Boundary terms in a cluster bound for the Hubbard model on the honeycomb lattice at n = 1/3

Spin-½ electrons move on an infinite two-dimensional lattice with sites A and B in each cell. Each cell's bonds, with the far end's cell offset in brackets, are A–B, B–A(1,0), B–A(0,1). Each site has three bonds.

  H = −Σ_bonds t T_ij + Σ_sites U d_i,

with T_ij = Σ_σ (c†_iσ c_jσ + h.c.), n_i = n_i↑ + n_i↓ and d_i = n_i↑ n_i↓. Here t = 1 and U = 1. There are n = 1/3 electrons per site, or 2/3 per cell, and e is the ground-state energy per site.

Take the cluster A01 B01 A02 B10 A11 B11, with sites numbered 1 to 6 in that order. Sites are named by position, so B10 is site B of cell (1,0). Which equalities between the means of equivalent operators raise its lower bound on e most, starting from equal weights?

Bounds are rounded outwards (lower ones down, upper ones up). Gaps and percentages come from the printed numbers.

Averaging a ground state over the lattice's symmetries keeps its energy and gives equivalent terms equal means. All sites are equivalent. So if a cluster operator h has the same total coefficient, for each type of term, as one cell of H − μ Σ n_i, then 2e − (2/3)μ = ⟨h⟩, which is at least the lowest level λ of h over all sectors of particle number and Sᶻ. Each bound has its own best μ, and a cluster's means refer to a mixture of the lowest states of h with the right density. The cluster has the bonds 12 23 25 45 56. Equal weights give
  h = −0.6(T_12 + T_23 + T_25 + T_45 + T_56) + (1/3)(d_1 + d_2 + d_3 + d_4 + d_5 + d_6) − μ[(1/3)(n_1 + n_2 + n_3 + n_4 + n_5 + n_6)],
and e ≥ −1.1623 at μ ≈ −1.64. The largest sector has 400 states. Some of the means that should agree are (uncertified)
  d_1 0.006, d_2 0.091;
  T_12 0.675, T_25 1.287;
  n_1 0.176, n_2 0.647.

Upper bounds come from trial states. Uncorrelated sites, filled at random so as to minimize just the on-site terms, have energy 0. A Hartree–Fock state with no appreciable local spins and about equal densities on all sites gives e ≤ −0.7842. Separate strips holding 11/12 of the bonds, in matrix-product states of bond dimension 50, give e ≤ −0.7326. A gap is the distance from a lower bound to −0.7842, relative to the energy 0.7842 gained over the uncorrelated sites.

If operators F and G are equivalent in the lattice, a multiple of F − G may be added to h, and the best one forces ⟨F⟩ = ⟨G⟩. Below, operators are averaged over the permutations generated by (4 6), (1 3) and (1 4)(2 5)(3 6). We write X_ij = Σ_σ (c†_iσ c_jσ + h.c.) n_i,−σ and Y_ij = Σ_σ (c†_iσ c_jσ + h.c.)(n_i,−σ − n_j,−σ)². For the five types of operator whose means disagree most, among simple ones on up to three orbitals, imposing just the most violated relation gives
  T_25 − T_12, with mean 0.612: e ≥ −1.0521;
  Y_25 − Y_12, with mean 0.571: e ≥ −1.0724;
  n_2 − n_1, with mean 0.471: e ≥ −0.9774;
  X_25 − X_12, with mean 0.361: e ≥ −1.0478;
  T_15 − T_13, with mean 0.320: e ≥ −1.0720.
Each step below makes such trials and keeps the best, reoptimizing all coefficients. An arrow is a translation, and ~ another symmetry.
step | F | G | their sites | ⟨F⟩, ⟨G⟩ before | both after | lower bound | its rise as a share of the starting gap
1 | n_2 | n_1 | B01 ~ A01 | 0.647, 0.176 | 0.333 | −0.9774 | 49%
2 | X_25 | X_12 | B01 A11 ~ A01 B01 | 0.105, 0.080 | 0.097 | −0.9758 | 0.4%
3 | X_24 | X_13 | B01 B10 ~ A01 A02 | 0.104, 0.096 | 0.102 | −0.9754 | 0.1%

Steps 2 and 3 bring in operators that h did not contain. Rounded to three decimals, the final certificate, at μ = −2.123, adds to h
  1.442(n_2 − n_1) + 0.161(X_25 − X_12) + 0.151(X_24 − X_13).
With 0, 1, 2, … electrons the lowest levels are about 0.00, −0.29, −0.535, −0.534, −0.529, −0.08, 0.37, 1.06, 1.75, 3.44, 5.22, 7.84, 10.49. The proved minimum gives e ≥ [−0.5355 − 2.123 × 2/3]/2 ≥ −0.9755. Keeping more decimals of the minimum gives −0.9754.

Optimizing the weights of H's terms imposes 3 relations and gives −0.9756. Whole families, with S_i the spin at i, P_ij = c†_i↑ c†_i↓ c_j↓ c_j↑ + h.c., S_ij = ½ c†_i σ c_j + h.c. (σ being the Pauli matrices) and R_kij = c†_k↑ c†_k↓ (c_i↓ c_j↑ + c_j↓ c_i↑) + h.c., add to that:
family | more relations | lower bound | share of that gap closed
+ T_ij | 1 | −0.9754 | 0.1%
+ n_i n_j | 2 | −0.9754 | 0.1%
+ S_i·S_j | 2 | −0.9754 | 0.1%
+ X_ij | 4 | −0.9754 | 0.1%
+ Y_ij | 2 | −0.9754 | 0.1%
+ n_k T_ij | 4 | −0.9754 | 0.1%
+ S_k·S_ij | 4 | −0.9754 | 0.1%
+ R_kij | 4 | −0.9754 | 0.1%
+ the families on up to two orbitals together | 19 | −0.9754 | 0.1%
+ the families on up to three orbitals together | 44 | −0.9754 | 0.1%
The single families' largest mismatches at the optimized weights are T_13 0.665 against T_15 0.663; n_1 n_5 0.061 against n_1 n_3 0.055; S_1·S_3 −0.041 against S_1·S_5 −0.046; X_24 0.102 against X_13 0.097; Y_15 0.205 against Y_13 0.194; n_2 T_46 0.122 against n_1 T_35 0.115; S_1·S_35 −0.087 against S_2·S_46 −0.092; R_215 0.102 against R_213 0.097.
The families P_ij, n_i d_j, d_i d_j, d_k T_ij, n_k n_i n_j, n_k S_i·S_j and d_k S_i·S_j, with 21 relations in all, gain next to nothing alone and have no row. The last row took 0.2 s from a warm start, and the three chosen relations reach 100% of its gain over their starting point.

The gap 0.1912 of the best bound splits among the terms of H by the difference of their uncertified means:
term | coefficient per site | mean in the bound | in the best trial state | part of the gap
d_i | 1 | 0.0218 | 0.0278 | 0.006
T_ij | −1.5 | 0.6648 | 0.5414 | 0.185

Result: −0.9754 ≤ e ≤ −0.7842, a gap of 24%. The lower bound comes from step 3, as worked above.